Consistent marginals for the spin-½ Heisenberg comb on a J₁–J₂ backbone

Each cell n ∈ ℤ has spins aₙ and bₙ of length ½ (ħ = 1), and

H = Σₙ [aₙ·aₙ₊₁ + 2 (aₙ·bₙ + aₙ·aₙ₊₂)].

Bound the ground-state energy per cell, e, by requiring a cluster's density matrix to look translation invariant.

Gaps and percentages come from the printed, rounded numbers, unless stated otherwise.

On the consecutive sites a₁, b₁, a₂, b₂, a₃, b₃, a₄ (written a₁…a₄), sharing each term equally among its copies gives

K = (1/3) (a₁·a₂ + a₂·a₃ + a₃·a₄) + (2/3) (a₁·b₁ + a₂·b₂ + a₃·b₃) + a₁·a₃ + a₂·a₄,

whose translates add up to H. The sectors of K begin at −2.05964 for total spin ½ (14 multiplets), −1.724 for 3/2 (14), −0.447 for 5/2 (6) and 1.25 for 7/2 (1). So e ≥ −2.0597 (bounds are verified and rounded outwards). Averaged over translations, the true state has the same reduced density matrix (marginal) on a₁…a₃ and a₂…a₄, and minimizing ⟨K⟩ under that condition raises the bound to −2.0029. To see what matters, each row below requires one more operator to have the same mean on all its copies in the cluster. Each was picked for its gain and simplicity, from up to 13 tried at that step.

operator | copies' means in the previous optimal density matrix | e ≥ | part of the full gain so far | lost if only this row is dropped (from unrounded values)
aₙ·aₙ₊₂ | −0.38, −0.61 | −2.0232 | 64% | 72%
aₙ·aₙ₊₁ | −0.08, 0.05, −0.12 | −2.0105 | 87% | 7%
(aₙ·bₙ₊₁)(bₙ·aₙ₊₁) | 0.075, 0.065 | −2.0062 | 94% | 12%
bₙ·aₙ₊₁ | 0.025, −0.002, 0.013 | −2.0034 | 99% | 5%

The multipliers of these conditions add terms that cancel between translates. Rounded, they give the certificate

K′ = 0.25 a₁·a₂ + 0.5 a₂·a₃ + 0.25 a₃·a₄ + 0.65 a₁·b₁ + 0.7 a₂·b₂ + 0.65 a₃·b₃ + 1.35 a₁·a₃ + 0.65 a₂·a₄ + 1.15 (a₁·b₂)(b₁·a₂) − 1.15 (a₂·b₃)(b₂·a₃) + 0.3 b₁·a₂ − 0.1 b₂·a₃ − 0.2 b₃·a₄.

The sectors of K′ begin at −2.0057 for total spin ½, −1.956 for 3/2, −0.803 for 5/2 and 1.25 for 7/2. So e ≥ −2.0057. The last row's −2.0034 uses the multipliers before rounding, and the full −2.0029 uses all the conditions, in separate certificates.

Matrix-product states of bond dimension χ give e ≤ −1.517 (χ = 2), −1.634 (χ = 4), −1.712 (χ = 8), −1.737 (χ = 16) and −1.738 (χ = 32). The best product state found has −1.016, so the correlation energy is about 0.722. The table's three lower bounds impose no condition, equal means for the terms of H, and equal marginals. The gap from the third to −1.738 is given relative to the correlation energy.

best cluster tried of each length | states | no condition | terms of H | marginals | gap | time
a₁…a₃ | 32 | −2.370 | −2.020 | −2.020 | 39% | 0.05 s
a₁…b₃ | 64 | −2.223 | −2.019 | −2.016 | 39% | 0.08 s
a₁…a₄ | 128 | −2.0597 | −2.0101 | −2.0029 | 37% | 0.1 s
a₁…b₄ | 256 | −2.018 | −2.0101 | −2.0029 | 37% | 0.1 s
a₁…a₅ | 512 | −1.929 | −1.795 | −1.786 | 6.6% | 0.3 s
b₁…a₆ | 1024 | −1.929 | −1.795 | −1.781 | 6.0% | 0.6 s
a₁…a₆ | 2048 | −1.879 | −1.787 | −1.779 | 5.7% | 6 s

Hence −1.779 ≤ e ≤ −1.738. The lower bound comes from the marginals on a₁…a₆, by a separate certificate that is not printed. On a₁…a₆, operators outside H close 16% of the gap left at −1.787.

uncertified mean | optimum on 7 spins | on 11 | trial state
aₙ·aₙ₊₁ | −0.006 | −0.024 | −0.042
aₙ·bₙ | −0.504 | −0.607 | −0.638
aₙ·aₙ₊₂ | −0.494 | −0.271 | −0.210
(aₙ·bₙ₊₁)(bₙ·aₙ₊₁) | 0.074 | 0.103 | 0.112
bₙ·aₙ₊₁ | 0.006 | 0.021 | 0.037

The optimum has entropy 1.00 bits on a₁…a₄ but 2.19 on a₁…a₃, a drop that no translation-invariant state can have. On a₁…a₆ the drop is 0.82 bits.

With coefficient g on O = aₙ·bₙ + aₙ·aₙ₊₂, equal marginals within a₁…a₅ and freshly optimized trial states with χ ≤ 16 give:

g | e ≥ | e ≤ | product state | gap | ⟨O⟩ at the optimum | in the trial state
0.5 | −0.5427 | −0.5394 | −0.3125 | 1.5% | −0.619 | −0.565
1 | −0.933 | −0.902 | −0.531 | 8.4% | −0.825 | −0.804
2 | −1.786 | −1.737 | −1.016 | 6.8% | −0.871 | −0.848
3 | −2.663 | −2.588 | −1.510 | 7.0% | −0.879 | −0.854
4 | −3.543 | −3.444 | −2.008 | 6.9% | −0.882 | −0.856